Ground state of 20 particles with the Yukawa repulsion exp(−r)/r on a ring torus

20 identical classical particles lie on the torus (ρ − 1.5)² + z² = 1 (ρ is the distance from the z axis). Each of the 190 pairs adds v = exp(−r)/r, with r the straight-line distance. Enclose the lowest energy E₀ over all configurations.

Bounds are rounded outwards (lower ones down, upper ones up). Gaps come from the printed bounds.

The tangent in r² at r = 3.63 gives v ≥ 0.024215 − 0.0012834r² (rounded outwards). All points lie in a ball of squared radius 6.25, so Σ_pairs r² ≤ 2500, and E₀ ≥ 1.39. A regular 20-gon at ρ = 2.5 has the distances 0.782, 1.545, 2.27, 2.939, 3.536, 4.045, 4.455, 4.755, 4.938, 5. Unrounded, they give v = 0.5848, 0.1380, 0.04552, 0.01801, 0.008243, 0.004328, 0.002608, 0.001810, 0.001451, 0.001348, so E₀ ≤ 16.11.

The best of 600 numerical descents (point group D5d), with its particles grouped by place on the meridian, and with distances and energies from the unrounded positions:
particles | ρ | z | azimuths φ (°) | nearest r | Σv within
5 | 1.62 | 0.993 | 0 72 144 216 288 | 1.545 | 0.46569
5 | 2.451 | 0.309 | 36 108 180 252 324 | 1.545 | 0.10742
5 | 2.451 | −0.309 | 0 72 144 216 288 | 1.545 | 0.10742
5 | 1.62 | −0.993 | 36 108 180 252 324 | 1.545 | 0.46569
Pairs between rows add 1.30938 (1 with 2), 0.94683 (1 with 3), 0.62961 (1 with 4), 1.24233 (2 with 3), 0.94683 (2 with 4), 1.30938 (3 with 4). The total, verified and rounded up, gives E₀ ≤ 7.5306.

Let K(x, x′) = Σ_m K_m(s, s′) cos m(φ − φ′), s being the place on the meridian. If each K_m is a positive semidefinite form in a few functions of s, then Σ_ij K, with i = j included, is a sum of squares. Subtracting it and sharing the one-body terms among the pairs gives E₀ ≥ 190 min [v − 2K(x, x′) + W(x) + W(x′)] with W = −K(x, x)/19. With functions adapted to the trial configuration above, a semidefinite program picks K at sampled positions, and the minimum is then bounded rigorously on small cells that cover all positions. Its dual, the relaxed optimum, is a pair distribution that no configuration need have. The table gives its (uncertified) particle count and mean z in zones cut midway between the rows above. Gaps are relative to 20a|v′(a)| = 7.07, with a = 1.54 the median nearest distance.
functions for m = 0, 1, … | relaxed optimum | lower bound | gap | seconds
4 2 1 1 | 4.37 at 0.95, 6.72 at 0.16, 4.02 at −0.18, 4.89 at −0.95 | 5.10 | 34% | 5.9
6 3 3 2 1 | 2.67 at 0.97, 7.22 at 0.53, 7.63 at −0.53, 2.48 at −0.97 | 6.47 | 15% | 6.6
8 5 4 4 3 2 1 1 | 5.67 at 0.93, 5.44 at 0.2, 3.58 at −0.37, 5.31 at −0.94 | 7.425 | 1.5% | 7.5
10 9 7 6 5 4 4 3 2 1 1 | 5 at 0.99, 5 at 0.31, 5 at −0.31, 5 at −0.99 | 7.5238 | 0.096% | 16

A harmonic costs nothing on a thin ring where its own sum vanishes. On the trial's first row of 5, the unrounded angles give Σ_ij cos m(φ − φ′) = 0, 0, 0, 0, 25, 0, 0, 0, 0, 25 for m = 1 to 10. Most of the best kernel's gap of 0.0068 is lost in passing from sampled positions to whole cells.

In all, 7.5238 ≤ E₀ ≤ 7.5306, a gap of 0.096% against the tangent's 87%.